Building the Kantorovich potential of three electrons on 7 sites of a triangular lattice

A finite lattice model has three electrons, at most one per site. Along two unit vectors at 60°, the sites are A (2,0), B (3,0), C (0,1), D (1,1), E (2,1), F (0,2), G (1,2):

     A B
  C D E
   F G

The gate-screened pair energy 200(1/r − 1/√(r² + 9)) is rounded to w = 137, 58, 45, 26 at squared distances r² = 1, 3, 4, 7. The mean occupations are ρ = A 0.5, B 0.2, C 0.3, D 0.6, E 0.5, F 0.4, G 0.5. A plan is a mixture of configurations (lists of occupied sites) with these means, and V is the least mean repulsion of any plan. No quantum state with these occupations has less.

The pair energies are
    B  C   D   E   F   G
A 137 58 137 137  45  58
B     26  58 137  26  45
C        137  45 137  58
D            137 137 137
E                 58 137
F                    137

Given any potential u on the sites, call a configuration's repulsion minus its sum of u its net energy. If c is the lowest of the 35 net energies, averaging gives V ≥ c + Σ u_i ρ_i. Start from the potential of ρ less the one unit of charge nearest the site (its own first), rounded: u = A 174, B 103, C 127, D 258, E 215, F 166, G 192. The lowest is ACG, with c = 174 − 174 − 127 − 192 = −319, so V ≥ −319 + 570.4 = 251.4.

If every lowest configuration has at most k electrons in a set S, but ρ(S) > k, raising u on S by δ gains δ(ρ(S) − k), until a fuller configuration ties. Each step scans many sets for an S with a large gain. It lists the configurations that are lowest, then one that ties with them soonest and its present net energy.
1. S = CDE has ρ = 1.4 but gets 1 from ACG. DEF has 2 there, at 332 − 258 − 215 − 166 = −307, so δ = 12. Now u = (174, 103, 139, 270, 227, 166, 192), c = −331, V ≥ 256.2.
2. S = AD has ρ = 1.1 but gets 1 from ACG, DEF. ADG has 2 there, at 332 − 174 − 270 − 192 = −304, so δ = 27. Now u = (201, 103, 139, 297, 227, 166, 192), c = −358, V ≥ 258.9.
3. S = ABCDE has ρ = 2.1 but gets 2 from ACG, ADG, DEF. CDE has 3 there, at 319 − 139 − 297 − 227 = −344, so δ = 14. Now u = (215, 117, 153, 311, 241, 166, 192), c = −386, V ≥ 260.3.
4. S = B has ρ = 0.2 but gets none from ACG, ADG, CDE, DEF. BDG has 1 there, at 240 − 117 − 311 − 192 = −380, so δ = 6. Now u = (215, 123, 153, 311, 241, 166, 192), c = −386, V ≥ 261.5.
5. S = ABE has ρ = 1.2 but gets 1 from ACG, ADG, BDG, CDE, DEF. AEF has 2 there, at 240 − 215 − 241 − 166 = −382, so δ = 4. Now u = (219, 127, 153, 311, 245, 166, 192), c = −390, V ≥ 262.3.

The lowest configurations can now be mixed into ρ, and such a plan attains the bound:
probability | configuration | repulsion | sum of u
0.2 | ACG | 58 + 58 + 58 = 174 | 564
0.2 | AEF | 137 + 45 + 58 = 240 | 630
0.2 | BDG | 58 + 45 + 137 = 240 | 630
0.2 | DEF | 137 + 137 + 58 = 332 | 722
0.1 | ADG | 137 + 58 + 137 = 332 | 722
0.1 | CDE | 137 + 45 + 137 = 319 | 709
Hence V = 0.2·174 + 0.2·240 + 0.2·240 + 0.2·332 + 0.1·332 + 0.1·319 = 262.3, which is 132.63 below the mean field, Σ_{i<j} w_ij ρ_i ρ_j = 394.93. Relative to that 132.63, the gap was 8.2% initially, 4.6% after step 1, 1.5% after step 3 and 0.60% after step 4.

Other starting points would have given:
trial potential | u, rounded | lowest | V ≥ | gap
zero | 0, 0, 0, 0, 0, 0, 0 | BCG | 129 | 101%
the Hartree potential Σ_{j≠i} w_ij ρ_j | 243, 213, 223, 313, 283, 249, 261 | BCG | 222.4 | 30%
the Fermi–Amaldi potential, 2/3 of Σ_{j≠i} w_ij ρ_j | 162, 142, 148, 209, 189, 166, 174 | BCG | 192.1 | 53%